Gap of a frustration-free condensate with 3 modes

N bosons with annihilators a, b, c have the Hamiltonian H/N, where H = B₁†B₁ + B₂†B₂ + B₃†B₃ + B₄†B₄ + 2B₅†B₅ + B₆†B₆ and
B₁ = a² − ab
B₂ = a² − ac
B₃ = a² − bc
B₄ = ab − bc
B₅ = ac − bc
B₆ = bc − c²
Bound the least nonzero level Δ as N → ∞.

All bounds are rounded outwards (lower ones down, upper ones up). The percentage width comes from the printed bounds.

H is a sum of positive terms hᵢⱼ, one for each pair of particles. On monomials in the creation operators it acts by differentiation, and is an integer matrix. Two particles: H = [[6,−1,−1,−1,0], [−2,2,0,−1,0], [−2,0,3,−2,0], [−2,−1,−2,5,−2], [0,0,0,−1,2]] on a²,ab,ac,bc,c²; and H = 0 on any other pair. So a pair term has norm at most 7.193.

Upper bounds. A condensate φ on which every B vanishes has zero energy. Move one boson to an eigenvector of the weighted sum of ∇B∇Bᵀ/|φ|². That state is an eigenstate of H/N up to an error of order 1/√N, so each nonzero eigenvalue x is at least Δ. For example, by amplitudes a:b:c,
0:1:0 has [[2,0,−1], [0,0,0], [−1,0,5]], x(x² − 7x + 9) = 0, so Δ ≤ (7 − √13)/2 ≤ 1.698.
1:1:1 has [[9,−5,−4], [−5,5,0], [−4,0,4]]/3, x(3x² − 18x + 20) = 0, so Δ ≤ (9 − √21)/3 ≤ 1.4725.

Lower bounds. H² sums products of pair terms that coincide (≥ 0), share one particle (T) or are disjoint (R ≥ 0). If T + tR ≥ κH for n particles and some fixed t, averaging over the n-subsets of N particles gives T + tR(n − 3)/(N − 3) ≥ κH(N − 2)/(n − 2). For large N the left side is at most H², so Δ ≥ κ/(n − 2). For n = 3, κ is the least generalized eigenvalue away from the zero mode. On the class of connected states on which H acts:
a³,a²b,a²c,ab²,abc,ac²,b²c,bc²,c³: H = [[18,−2,−2,0,−1,0,0,0,0], [−6,10,0,−2,−2,0,−2,0,0], [−6,0,12,0,−3,−2,0,−2,0], [0,−2,0,4,0,0,−2,0,0], [−6,−4,−6,0,10,−2,−4,−2,0], [0,0,−2,0,−1,8,0,−4,0], [0,−2,0,−2,−2,0,10,−2,0], [0,0,−2,0,−1,−4,−2,12,−6], [0,0,0,0,0,0,0,−2,6]], T = [[228,−38,−40,4,−10,4,8,6,0], [−114,72,16,−10,−18,2,−12,6,0], [−120,16,110,0,−35,−16,16,−18,6], [12,−10,0,10,4,0,−14,2,0], [−60,−36,−70,8,88,−10,−40,−10,6], [12,2,−16,0,−5,50,12,−46,12], [24,−12,16,−14,−20,12,52,−26,12], [18,6,−18,2,−5,−46,−26,108,−66], [0,0,2,0,1,4,4,−22,30]], κ = 0.4137
So Δ ≥ 0.413.

Lower bounds on Δ as n grows. Knabe's version uses only the n-particle gap ε and the pair term's norm, and the other columns are κ/(n − 2):
n | largest matrix | gap ε of H ≥ | Knabe (ε − 7.193)/(n − 2) | t = 0 | t = 1 | t = 100 | seconds
3 | 9 | 2.983 | none | 0.413 | 0.413 | 0.413 | 0.02
4 | 14 | 3.835 | none | 0.428 | 0.503 | 0.920 | 0.02
5 | 20 | 4.73 | none | 0.436 | 0.592 | 1.16 | 0.03
7 | 35 | 6.882 | none | 0.446 | 0.762 | 1.397 | 0.03
10 | 65 | 11.05 | 0.482 | 0.452 | 0.991 | 1.4643 | 0.04
15 | 135 | 19.12 | 0.917 | 0.455 | 1.24 | 1.4697 | 0.09
25 | 350 | 34.16 | 1.17 | 0.458 | 1.35 | 1.4709 | 0.6

So 1.4709 ≤ Δ ≤ 1.4725, a width of 0.11% of the upper bound. A worst state (uncertified) at n = 25, t = 100 has mean composition 32:34:34%, against 33:33:33% (100% in all before rounding) for the best condensate above.